A wire network of eight cells at flux 3/10 per square

· 1 1 2 3
4 1 1 5 6
4 1 7 8 ·

Equal digits mark the unit squares of one cell, and thin wires follow the cells' outlines. With f = 3/10 flux quanta per square, bound the lowest eigenvalue λ of (−i d/ds − a)², where a is the vector potential along a wire and junctions are Kirchhoff. In a superconductor, λ sets the Little–Parks shift of Tc.

Bounds are rounded outwards (lower ones down, upper ones up). Percentages come from the printed bounds.

From the picture's lower left corner, the junctions are at A(3, 3), B(4, 3), C(1, 2), D(3, 2), E(4, 2), F(5, 2), G(3, 1), H(4, 1), I(1, 0), J(2, 0), K(3, 0). A ring of length P whose flux is δ from an integer costs at least (2πδ/P)². Share out each wire's kinetic energy among rings:

cells enclosed | wires | P | flux | level | share | share×level ≥
1 | AC AD CI DG GJ IJ | 10 | 3/2 | π²/100 | 1/2 | 0.0493
4 | CI CI′ | 6 | 3/5 | 4π²/225 | 1/3 | 0.0584
6 | EF EH FH | 4 | 3/10 | 9π²/400 | 1/6 | 0.0370
8 | GH GK HK | 4 | 3/10 | 9π²/400 | 1/6 | 0.0370
2, 3 | AB AD BF DE EF | 6 | 3/5 | 4π²/225 | 1/3 | 0.0584
3, 6 | BE BF EH FH | 6 | 3/5 | 4π²/225 | 1/3 | 0.0584
5, 8 | DE DG EH GK HK | 6 | 3/5 | 4π²/225 | 1/6 | 0.0292
7, 8 | GH GJ HK JK | 6 | 3/5 | 4π²/225 | 1/3 | 0.0584
1, 2, 4 | AB AC BE CI′ DE DG GJ IJ | 14 | 12/5 | 4π²/1225 | 1/6 | 0.0053
1, 4, 7 | AC AD CI′ DG GK IJ JK | 12 | 12/5 | π²/225 | 1/6 | 0.0073
1, 2, 5, 7 | AB AC BE CI EH GH GK IJ JK | 12 | 12/5 | π²/225 | 1/6 | 0.0073

No wire's shares may exceed 1 in all, and each wire collects share×level from every ring through it. The phase θ is for later.

wire | cells beside it | ℓ | θ = 2πf∫x dy | share used | cost per probability
AB | 2 | 1 | 0 | 2/3 | 0.0584 + 0.0053 + 0.0073 = 0.0710
AC | 1 | 3 | −3π/5 | 1 | 0.0493 + 0.0053 + 0.0073 + 0.0073 = 0.0692
AD | 1, 2 | 1 | −9π/5 | 1 | 0.0493 + 0.0584 + 0.0073 = 0.1150
BE | 2, 3 | 1 | −12π/5 | 2/3 | 0.0584 + 0.0053 + 0.0073 = 0.0710
BF | 3 | 2 | −3π | 2/3 | 0.0584 + 0.0584 = 0.1168
CI | 1, 4 | 2 | −6π/5 | 1 | 0.0493 + 0.0584 + 0.0073 = 0.1150
CI′ | 4 | 4 | 0 | 2/3 | 0.0584 + 0.0053 + 0.0073 = 0.0710
DE | 2, 5 | 1 | 0 | 2/3 | 0.0584 + 0.0292 + 0.0053 = 0.0929
DG | 1, 5 | 1 | −9π/5 | 1 | 0.0493 + 0.0292 + 0.0053 + 0.0073 = 0.0911
EF | 3, 6 | 1 | 0 | 1/2 | 0.0370 + 0.0584 = 0.0954
EH | 5, 6 | 1 | −12π/5 | 5/6 | 0.0370 + 0.0584 + 0.0292 + 0.0073 = 0.1319
FH | 6 | 2 | −3π | 1/2 | 0.0370 + 0.0584 = 0.0954
GH | 5, 8 | 1 | 0 | 2/3 | 0.0370 + 0.0584 + 0.0073 = 0.1027
GJ | 1, 7 | 2 | −6π/5 | 1 | 0.0493 + 0.0584 + 0.0053 = 0.1130
GK | 7, 8 | 1 | −9π/5 | 2/3 | 0.0370 + 0.0292 + 0.0073 + 0.0073 = 0.0808
HK | 8 | 2 | −12π/5 | 2/3 | 0.0370 + 0.0292 + 0.0584 = 0.1246
IJ | 1 | 1 | 0 | 1 | 0.0493 + 0.0053 + 0.0073 + 0.0073 = 0.0692
JK | 7 | 1 | 0 | 2/3 | 0.0584 + 0.0073 + 0.0073 = 0.0730

The cheapest wire bounds the whole, so λ ≥ 0.0692, set by AC and IJ. From above, London's trial state has constant modulus. If its phase winds (2, 0, 0, 1, 1, 0, 0, 0) times around the cells, its loop currents 2πj obey Kirchhoff's equations, with lengths as resistances and winding − flux as the source:

10j₁ − j₂ − 2j₄ − j₅ − 2j₇ = 2 − 3/2
−j₁ + 4j₂ − j₃ − j₅ = −3/10
−j₂ + 4j₃ − j₆ = −3/10
−2j₁ + 6j₄ = 1 − 3/5
−j₁ − j₂ + 4j₅ − j₆ − j₈ = 1 − 3/10
−j₃ − j₅ + 4j₆ = −3/10
−2j₁ + 4j₇ − j₈ = −3/10
−j₅ − j₇ + 4j₈ = −3/10

Thus j ≈ (0.0678, −0.0454, −0.1020, 0.0893, 0.1524, −0.0624, −0.0537, −0.0503), and Σj×(right side) ≈ 0.27044. Times 4π², over the total length 28, this gives λ ≤ 0.3814. The windings (1, 0, 0, 1, 1, 0, 0, 0) give the next-lowest value, 0.3816.

Solving on each wire gives an exact count. The levels below k² number Σ⌊kℓ/π⌋ plus the negative pivots of the Hermitian matrix with diagonal Σ cot kℓ and off-diagonals −Σexp(iθ)/sin kℓ.

Here every kℓ is below π, so only the pivots count.

k | pivots, A to K | count
0.4398 | 4.51, 3.85, 0.582, 3.90, 5.56, 2.54, 5.44, 3.84, 1.30, 0.959, 0.032 | 0
0.4399 | 4.51, 3.85, 0.581, 3.90, 5.56, 2.54, 5.44, 3.84, 1.29, 0.945, −0.016 | 1

The count gives 0.193424 ≤ λ ≤ 0.193513. The rings reach 36% of that upper bound, and London's exceeds it by 97%.

The three methods at this and other fields:

flux f | rings' bound, best shares | λ | London's bound | windings
1/12 | 0.0335 | 0.0600 to 0.0601 | 0.0629 | (1, 0, 0, 0, 0, 0, 0, 0)
1/6 | 0.0579 | 0.132 to 0.133 | 0.163 | (1, 0, 0, 0, 0, 0, 0, 0)
1/4 | 0.0827 | 0.213 to 0.214 | 0.328 | (1, 0, 0, 1, 1, 0, 0, 0)
3/10 | 0.0737 | 0.193424 to 0.193513 | 0.382 | (2, 0, 0, 1, 1, 0, 0, 0)
1/3 | 0.0392 | 0.161 to 0.162 | 0.367 | (2, 0, 0, 1, 1, 0, 0, 0)
5/12 | 0.0337 | 0.103 to 0.104 | 0.399 | (2, 0, 1, 1, 1, 0, 0, 0)
1/2 | 0.0398 | 0.0842 to 0.0843 | 0.378 | (2, 0, 1, 1, 1, 0, 1, 0)